First hole band in a continuum model of twisted bilayer WSe₂ at 4.5°

Take a moiré period of 4.2 nm and a mass of 0.43 mₑ, rounded so that a wave p = (h, j), in reciprocal vectors 60° apart, costs 264|p|² = 264(h² + hj + j²) meV. Summing over g = (1, 0), (−1, 1), (0, −1), and with illustrative couplings, one valley's holes see −16 Σ cos(g·r + 75°) in layer 1 and −16 Σ cos(g·r − 75°) in layer 2. Tunnelling out of layer 2 multiplies by −13 Σ exp(iq·r), over q = (−1/3, −1/3), (2/3, −1/3), (−1/3, 2/3). Bloch vector k has p = k + G + K in layer 1 and k + G − K in layer 2, with K = (1/3, 1/3). G is any reciprocal vector. With bands E₁(k) ≤ E₂(k) ≤ …, bound the first one's width W and the gap Δ = min E₂ − max E₁, and test whether the band is topological.

Bounds not marked as approximate are rounded outwards (lower ones down, upper ones up), scaled squared distances up and margins down. Percentages and bounds on W and Δ come from the printed numbers.

The potential is at least −34 and the tunnelling at most 39 in norm, so H ≥ 264|p|² − 73. Using that on the waves beyond a cutoff, in the Schur complement, gives a lower matrix to set against Ritz's. At Γ and ±K, combine each wave with its turns by 120°, which takes (1, 0) to (−1, 1), and by 240°, weighted by 1, ωᵐ and ω²ᵐ, with ω = exp(2πi/3). H conserves this rotation index m, and the waves with |p|² ≤ 1/3 give these small matrices:

k | m | layer: diagonal entry | size of coupling | lowest level ≤ | with more waves
Γ | 0 | 1: 88 − 16 cos 75° ≈ 83.86; 2: 88 − 16 cos 75° ≈ 83.86 | 26 | 57.9 | [56.6, 56.7]
Γ | 1 | 1: 88 − 16 cos 195° ≈ 103.45; 2: 88 − 16 cos 195° ≈ 103.45 | 13 | 90.5 | [87.1, 87.2]
Γ | 2 | 1: 88 − 16 cos 315° ≈ 76.69; 2: 88 − 16 cos 315° ≈ 76.69 | 13 | 63.7 | [63.4, 63.5]
K | 0 | 1: 88 − 16 cos 75° ≈ 83.86; 2: 0 | 13√3 | −5.6 | [−7.2, −7.1]
K | 1 | 1: 88 − 16 cos 315° ≈ 76.69 | – | 76.7 | [74.3, 74.4]
K | 2 | 1: 88 − 16 cos 195° ≈ 103.45 | – | 103.5 | [99.9, 100.0]

Inversion with the layers swapped gives −K the levels of K, with the same m. In the whole zone |k| ≤ 1/√3, and one lower matrix serves for all levels below 76 if the omitted waves lie higher:

waves | omitted waves at least | upper − lower for E₁ and E₂ at the corners
24 | 264(√(13/3) − 1/√3)² − 73 ≈ 524 | up to about 0.10
42 | 264(√(19/3) − 1/√3)² − 73 ≈ 920 | up to about 0.00026

The symmetry k → −k, the rotations and a mirror with complex conjugation leave 1/12 of the zone, a triangle with corners Γ = (0, 0), M = (1/2, 0) and K = (1/3, 1/3). Cut it into cells, and let μ ≤ E₁ be the lower matrix's least eigenvalue. For any point c, μ − 264|k − c|² is concave in k, so its least value at the corners bounds the whole cell. With rounded entries, four triangles give E₁ ≥ −7.7:

corners | μ there | c | 264 × squared distance to c | least difference
Γ, M, (1/6, 1/6) | 56.6, 4.5, 12.1 | (0.39, 0.05) | 46.0, 2.5, 9.9 | 2.0
(1/6, 1/6), (1/3, 1/12), K | 12.1, 5.7, −7.2 | (0.33, 0.31) | 18.7, 13.4, 0.2 | −7.7
(1/3, 1/12), (5/12, 1/6), K | 5.7, −2.7, −7.2 | (0.33, 0.31) | 13.4, 4.2, 0.2 | −7.7
(1/3, 1/12), M, (5/12, 1/6) | 5.7, 4.5, −2.7 | (5/12, 1/6) | 5.5, 5.5, 0 | −2.7

From above, freeze each cell's lowest state at its centre. Its energy is convex in k, so the corners prove E₁ ≤ 63.6:

corners | frozen state's energy there
Γ, (1/4, 0), (1/12, 1/12) | 63.6, 22.4, 36.5
(1/12, 1/12), (1/4, 0), (1/6, 1/6) | 35.5, 23.6, 13.7
(1/6, 1/6), M, K | 13.2, 11.4, −5.4
(1/4, 0), M, (1/6, 1/6) | 21.9, 6.9, 16.3

E₂ is bounded from below like E₁, after adding to the lower matrix a large multiple of the projector on the centre's lowest state, which has rank one. Conversely, E₁ ≤ −7.167 at K, E₁ ≥ 56.649 at Γ and E₂ ≤ 30.958 at M, so Δ ≤ −25.691 and W ≥ 63.816. The slack is the distance to that, as a share of it. Now bisect the worst cell repeatedly, each half keeping its parent's bound if that is better. Here the corner values and distances aren't rounded.

triangles, at most | min E₁ ≥ | max E₁ ≤ | min E₂ ≥ | W ≤ | slack | time
4 | −7.4 | 63.6 | 25.4 | 71.0 | 11% | 74 ms
16 | −7.170 | 56.666 | 30.885 | 63.836 | 0.031% | 0.3 s

So 63.816 ≤ W ≤ 63.836 and −25.781 ≤ Δ ≤ −25.691 meV. The bands overlap in energy, so these bounds don't show that band 1 is separate, or decide its Chern number.

As the bias (half of which is added to layer 1, and half taken from the last layer) varies from its 0 meV, these are the lowest state's m and the least margin by which it lies below the next:

bias | Γ | K | −K
0 | 0, by 6.7 | 0, by 81 | 0, by 81
5 | 0, by 6.6 | 0, by 86 | 0, by 76
15 | 0, by 5.6 | 0, by 95 | 0, by 67
40 | 0, by 2.1 | 0, by 119 | 0, by 45
80 | 2, by 1.4 | 0, by 157 | 0, by 17

So bands 1 and 2 touch at Γ between 40 and 80.